Is there a gap in a four-state chain with the moves 11 ↔ 20 and 13 ↔ 31?

Each site of an infinite chain has the states |0⟩, |1⟩, |2⟩, |3⟩, and H = Σhᵢ, where hᵢ acts on 2 consecutive sites as P₁ + P₂, with orthogonal projectors on
P₁: 2|11⟩ − |20⟩
P₂: 2|13⟩ − |31⟩
Bound Δ, the infimum of the positive spectrum over all finite defects and domain walls between zero-energy states.

All bounds are rounded outwards (lower ones down, upper ones up). The percentage width comes from the printed bounds.

The moves conserve the counts N(1) + 2N(2) and N(3). Up to period 3, the repeating patterns on which no term acts are 0, 2, 3, 01, 03, 12, 23, 001, 003, 021, 023, 033, 122, 223 and 233.

Upper bounds. H maps a finite defect in such patterns only to other shapes and positions of it, and any positive level among these is at least Δ (z is the Bloch phase per step, tried at ±1). A search of hundreds of defects for low levels gave these examples:
- …333 1 333… only hops, in steps of 1. On it 5H = 5 − 2z − 2z⁻¹. At z = 1 this is 1/5.
- …000 32 000…, …000 311 000…, …000 131 000…, …000 113 000… and …000 203 000… form a closed class, which stays in place. On it 5H = [[1,−2,0,0,0], [−2,5,−2,0,0], [0,−2,5,−2,0], [0,0,−2,8,−2], [0,0,0,−2,1]]. Here there is 1 zero mode, and the next level is at most 0.08471, a root of 625x⁴ − 2500x³ + 3150x² − 1300x + 89.
- …222 0132 000… belongs to a closed class of 38 shapes, which stays in place. Here there is 1 zero mode, and the next level is at most 0.04994.

On 3 sites, h₁+h₂ splits the strings on which it acts into connected classes:
011 020 (and 7 more with this spectrum): [[4,−2], [−2,1]]/5, eigenvalues 0, 1
111 120 201: [[8,−2,−2], [−2,1,0], [−2,0,1]]/5, eigenvalues 0, 1/5, 9/5
113 131 203 311 320: [[8,−2,−2,0,0], [−2,5,0,−2,0], [−2,0,1,0,0], [0,−2,0,5,−2], [0,0,0,−2,1]]/5, characteristic polynomial x(625x⁴ − 2500x³ + 3150x² − 1300x + 89), eigenvalues 0, 0.0847, 0.650, 1.35, 1.92
133 313 331: [[4,−2,0], [−2,5,−2], [0,−2,1]]/5, eigenvalues 0, 3/5, 7/5

Lower bounds. Let εₘ be the least nonzero level of m consecutive terms with open ends. Terms more than 1 apart commute, so their products are ≥ 0, and ‖h‖ ≤ 1. Squaring the block and adding its translates, as Knabe did, then gives Δ ≥ (mεₘ − 1)/(m − 1), which no length below makes positive. More flexibly, a semidefinite program makes Σᵢⱼhᵢhⱼ/(m − |i − j|) − γΣhᵢ/m + Y⊗1 − 1⊗Y ≥ 0 on the block, where Y acts on the excited states of m − 1 terms, within each class of strings that they connect. Over all translates Y cancels and only distant products are missing, so H² ≥ γH and Δ ≥ γ.
m | largest matrix | εₘ ≥ | in the class of | unknowns in Y | γ | seconds
2 | 5 | 0.0847 | 113 | 2 | fails (≈ −0.67) | 0.02
3 | 10 | 0.0599 | 1113 | 24 | fails (≈ −0.064) | 0.07
4 | 22 | 0.0577 | 11113 | 197 | 0.0320 | 1
5 | 51 | 0.0499 | 111113 | 1410 | 0.0364 | 5

What mattered at m = 5. Each version of that inequality is limited by a worst block state (uncertified), whose products at distance 0, 1, … add up to about the best γ, in units of its energy. With Y = 0 it has 7, 19, 28, 31, 15% of its energy on successive terms, whereas Y forces equal shares.
version | % of its energy in the leading parts of h | products by distance | γ
Y = 0 | P₂: 66, P₁: 34 | 1.000, −1.154, ≈0, ≈0, ≈0 | none
no products beyond distance 1 | P₂: 50, P₁: 50 | 1.000, −1.254 | none
full | P₂: 64, P₁: 36 | 1.0000, −1.1209, 0.1550, 0.0022, 0.0002 | 0.0364

So 0.0364 ≤ Δ ≤ 0.04994, a width of 27% of the upper bound.